Local energies of the spin-(3/2, ½) Heisenberg dimerized J₁–J₂ chain with single-ion anisotropy

Each cell n ∈ ℤ has spins aₙ and bₙ of lengths 3/2 and ½ (ħ = 1), and

H = Σₙ [aₙ·bₙ + 1.5 bₙ·aₙ₊₁ − 2 (aₙ·aₙ₊₁ + bₙ·bₙ₊₁) − 0.25 (aᶻₙ)²].

Bound the ground-state energy per cell, e, by Barta's inequality with Jastrow functions.

Bounds are rounded outwards (lower ones down, upper ones and ⟨H⟩ up), but values after ≈ are rounded to the nearest. Gaps come from the printed bounds.

Turning every aₙ by π about z leaves no positive off-diagonal element. The ground state is then nonnegative, so for any ψ > 0, e is an average of the local energy Hψ/ψ per cell over configurations, and at least its minimum. For spins of length s and z component m, put ψ = φ Π √binomial(2s, s + m). A step from m to m ± 1 then contributes s ∓ m in place of a square root. A pattern lists the sites in the order a₁, b₁, a₂, … and repeats. Single and double arrows are m = ±½ and ±3/2.

For φ = 1 the local energy is −3.6875 on ⇑↑, −11.1875 on ⇑↓, −5.6875 on ↑↑, −8.1875 on ↑↓, −9.6875 on ⇑↓↑↓ and −8.4375 on ⇑↓↓↓, and a search of all patterns finds nothing lower than −11.1875.

For φ = Πₙ u^((aᶻₙ)²), lowering aᶻₙ and raising bᶻₙ multiplies φ by u^(−2aᶻₙ + 1); lowering bᶻₙ and raising aᶻₙ₊₁, by u^(2aᶻₙ₊₁ + 1); lowering aᶻₙ and raising aᶻₙ₊₁, by u^(−2aᶻₙ + 2aᶻₙ₊₁ + 2); lowering bᶻₙ and raising bᶻₙ₊₁, by 1 (with the values before the move).

pattern | local energy | at u = 6/5
⇑↑ | −3.6875 | −3.6875
⇑↓ | −7.4375 − 3.75u⁻² | −10.0417
↑↑ | −0.4375 − 5.25u² | −7.9975
↑↓ | −4.1875 − 4u² | −9.9475
⇑↓↑↓ | −7.8125 − 1.875u⁻² | −9.1146

Each piece of the local energy depends on at most three consecutive spins, so a configuration is a path through overlapping words, and the lowest is a cycle. The table shows a few, including the lowest from a search of them all, the pattern ⇑↓, so e ≥ −241/24 ≈ −10.0417.

For φ = Πₙ u^((aᶻₙ)²) v^(2 aᶻₙbᶻₙ) w^(2 bᶻₙaᶻₙ₊₁), lowering aᶻₙ and raising bᶻₙ multiplies φ by u^(−2aᶻₙ + 1) v^(2aᶻₙ − 1) w^(−2bᶻₙ₋₁ + 2aᶻₙ₊₁); lowering bᶻₙ and raising aᶻₙ₊₁, by u^(2aᶻₙ₊₁ + 1) v^(−2aᶻₙ + 2bᶻₙ₊₁) w^(−2aᶻₙ₊₁ − 1); lowering aᶻₙ and raising aᶻₙ₊₁, by u^(−2aᶻₙ + 2aᶻₙ₊₁ + 2) v^(−2bᶻₙ + 2bᶻₙ₊₁) w^(−2bᶻₙ₋₁ + 2bᶻₙ); lowering bᶻₙ and raising bᶻₙ₊₁, by v^(−2aᶻₙ + 2aᶻₙ₊₁) w^(−2aᶻₙ₊₁ + 2aᶻₙ₊₂).

pattern | local energy | at u = 15/14, v = 6/7, w = 6/7
⇑↑ | −3.6875 | −3.6875
⇑↓ | −7.4375 − 1.5u⁻²v²w⁴ − 2.25u⁻²v⁴w² | −8.7330
↑↑ | −0.4375 − 0.5u²v⁻² − 0.75u²w⁻² − 4u² | −6.9825
↑↓ | −1.6875 − w² − 1.5v² − 4u² | −8.1161
⇑↑↓↓↓↑ | 67/48 − 2(u⁻²v⁻² + u⁻²w⁻²) − (5/6)v⁻⁴ − (2/3)(w⁻⁴ + u²v⁻²w² + u²v²w⁻²) − (5/12)u²v⁻²w⁻² | −8.5426
↑↑↓↓↓↑ | 23/48 − (13/6)v⁻² − 2w⁻² − (5/12)u²v⁻²w⁻² − (5/6)u²v⁻²w² − (11/12)u²v²w⁻² − (1/3)(u⁴w² + u⁴v²) | −8.7327

With words of five spins, the search finds no cycle below the pattern ⇑↓, so e ≥ −8.7330.

A matrix-product state of bond dimension 32 gives e ≤ −7.790. Each row below optimizes one factor for every product of z components of its type and of even degree. Distances count places in the order above. The factors printed above were simplified, so a row of the same type can do better. A gap is the distance to −7.790 as a fraction of that bound's depth below the infinite-temperature energy of −0.3125.

products | factors | e ≥ | gap | some lowest patterns | ⟨H⟩ in ψ | time
one site | 1 | −10.013 | 30% | ⇑↓, ↑↓, ⇓↑ | −6.709 | 0.01 s
pairs, distance ≤ 1 | 3 | −8.722 | 12% | ⇑↓, ⇓↑, ⇑↑↓↓↓↑ | −7.353 | 0.02 s
pairs, distance ≤ 2 | 5 | −8.460 | 9.0% | ⇑↓, ⇓↑, ⇑↑⇓↓ | −7.226 | 0.05 s
pairs, distance ≤ 3 | 7 | −8.133 | 4.6% | ⇑↓, ⇓↑, ↑↑↑↑↑↓↓↓ | −7.434 | 0.3 s
degree ≤ 4, distance ≤ 2 | 13 | −8.362 | 7.6% | ⇑↓, ↑↓, ⇓↑ | −7.310 | 0.8 s
degree ≤ 4, distance ≤ 3 | 25 | −8.015 | 3.0% | ⇑↓, ⇓↑, ⇑↑⇑↑⇓↓⇓↓ | −7.443 | 5 s

So local energies and that state give −8.015 ≤ e ≤ −7.790. The lower bound comes from the optimized factors of the row “degree ≤ 4, distance ≤ 3”, by a separate certificate that is not printed. For comparison, locally translation-invariant density matrices on six spins give e ≥ −7.864 (0.5 s), a gap of 0.074, which is 3.0 times narrower than the 0.225 of local energies. Altogether, with those density matrices, −7.864 ≤ e ≤ −7.790.